Stability against breakup of an exciton on a neutral double donor with hole mass 1.25 and electron mass 1 in a plane

Five point charges move in a continuous plane, with H = Σ pᵢ²/2mᵢ + Σᵢ<ⱼ qᵢqⱼ/rᵢⱼ and ħ = 1. Particles 1 to 5 have charges +2, +1, −1, −1, −1 and masses ∞, 1.25, 1, 1, 1. E is the bottom of the spectrum. No exclusion principle is imposed, as if identical particles were bosons or all had different internal states. Labels such as 13 name groups of particles. Is there a bound state, and by how much?

All bounds are rounded outwards (lower ones down, upper ones up), with T and the required −V rounded up. Percentages come from the printed numbers and, except the first trial function's, are rounded down.

By the HVZ theorem the continuum starts at the lowest breakup into two fragments. A trial energy proves binding only against lower bounds on those. A fragment with no attraction counts as 0, and a pair with attraction −g/r and ν = 1/mᵢ + 1/mⱼ has −2g²/ν. Triples are bounded below by a verified local energy (Barta) or by their pairs, and quadruples by a splitting into triples. Upper bounds come from Gaussians or from their own breakups. Rounded outwards:
13, 14, 15: g = 2, ν = 1, energy −8
23, 24, 25: g = 1, ν = 1.8, energy [−1.1112, −1.1111]
123, 124, 125: [−8.0138, −8.0000], not shown to be below its pair 13
134, 135, 145: [−11.9378, −11.8997], at least 48% below its pair 13
234, 235, 245: [−1.2536, −1.2426], at least 11% below its pair 23
1234, 1235, 1245: [−12.2367, −11.9069]
1345: [−13.5191, −12.9360]
2345: [−1.6713, −1.2426]

The breakups, up to symmetry, are:
fragments | their charges | energy
134 + 25 | 0, 0 | [−13.0490, −13.0108]
1345 + 2 | −1, +1 | [−13.5191, −12.9360]
1234 + 5 | +1, −1 | [−12.2367, −11.9069]
234 + 15 | −1, +1 | [−9.2536, −9.2426]
123 + 45 | +2, −2 | [−8.0138, −8.0000]
2345 + 1 | −2, +2 | [−1.6713, −1.2426]
345 + 12 | −3, +3 | 0
The threshold is in [−13.5191, −13.0108]. If the lowest breakup has oppositely charged fragments, their 1/r tail binds them. So it's enough to get below the breakups whose fragments aren't oppositely charged, which lie at or above −13.0490 (134 + 25).

A first trial function is exp(−Σ aᵢⱼrᵢⱼ²), with a₁₃ = a₁₄ = a₁₅ = 2.7, a₂₃ = a₂₄ = a₂₅ = 0.16 and the rest zero. Its kinetic energy is Σaν ≈ (3 × 2.7 × 1 + 3 × 0.16 × 1.8) ≈ 8.96. Each ⟨1/r⟩ is √(2π/Ω), where Ω is the pair's resistance in a network of conductances aᵢⱼ: Ω₁₂ = 2.207, Ω₁₃ = Ω₁₄ = Ω₁₅ = 0.3566, Ω₂₃ = Ω₂₄ = Ω₂₅ = 2.316, Ω₃₄ = Ω₃₅ = Ω₄₅ = 0.6993. The potential energy is 2 × 1.687 − 6 × 4.198 − 3 × 1.647 + 3 × 2.997 ≈ −17.76. The total, about −8.80, is 35% short of −13.5191.

Sums of such Gaussians, symmetrized and with every aᵢⱼ locally optimized as a random search adds terms, under a growing cap on their widths, give in ball arithmetic the upper bounds U. Margins are relative, and rounded down.
Gaussians | U | margin below −13.5191 | below −13.0108 (no proof) | seconds
1 | −11.70 | −13.5% | −10.1% | 0.02
4 | −13.72 | 1.48% | 5.45% | 0.1
12 | −14.22 | 5.18% | 9.29% | 0.8
35 | −14.3355 | 6.03% | 10.1% | 2.4
100 | −14.3555 | 6.18% | 10.3% | 8.5
300 | −14.3581 | 6.20% | 10.3% | 51

U first passes −13.5191 with four Gaussians. The system is bound, by at least 0.839. A separate splitting of H into triples gives E ≥ −16.861, so the binding energy is at most 3.86.

In the last trial state (⟨1/r⟩ is rounded so as to raise the energy, and ⟨r⟩ is uncertified):
pairs | qᵢqⱼ | ⟨1/r⟩ | ⟨r⟩ | ⟨r⟩ of the pair alone
12 | +2 | 1.7963 | 0.806 | –
13, 14, 15 | −2 | 5.7495 | 0.396 | 0.250
23, 24, 25 | −1 | 2.0724 | 0.838 | 0.900
34, 35, 45 | +1 | 2.8020 | 0.615 | –
Its potential energy is thus V ≤ −28.715, and its kinetic energy is found to be T ≤ 0.98881/m₂ + 4.5224/m₃ + 4.5224/m₄ + 4.5224/m₅. For other masses the same state, best dilated, gives E ≤ −V²/(4T). That proves binding if it's below each breakup whose fragments don't have opposite charges, since a 1/r tail binds any that do. For a fragment of three or more, lighter particles keep the lower bound, and ones f times as heavy at worst multiply it by f. For example:
change | T | E ≤ | those breakups ≥ | verdict
m₂ × 0.5 | 15.150 | −13.606 | −12.708 (134 + 25) | bound
m₂ × 0.9 | 14.447 | −14.268 | −12.997 (134 + 25) | bound
m₂ × 1.1 | 14.287 | −14.428 | −13.096 (134 + 25) | bound
m₂ × 2 | 13.963 | −14.763 | −13.367 (134 + 25) | bound
m₃ × 0.5 | 18.881 | −10.917 | −13.049 (134 + 25) | undecided
m₃ × 0.9 | 14.861 | −13.871 | −13.049 (134 + 25) | bound
m₃ × 1.1 | 13.948 | −14.779 | −14.243 (134 + 25) | bound
m₃ × 2 | 12.098 | −17.038 | −24.987 (134 + 25) | undecided
m₃, m₄ and m₅ × 0.5 | 27.926 | −7.381 | −12.653 (134 + 25) | undecided
m₃, m₄ and m₅ × 0.9 | 15.866 | −12.992 | −12.985 (134 + 25) | bound
m₃, m₄ and m₅ × 1.1 | 13.125 | −15.705 | −14.302 (134 + 25) | bound
m₃, m₄ and m₅ × 2 | 7.5747 | −27.213 | −25.415 (134 + 25) | bound
At the original masses it's enough that −V ≥ 27.866 > √(4 × 14.359 × 13.5191). The repulsions add up to at most 12.00 and can only raise thresholds, so they could all be 7.0% stronger.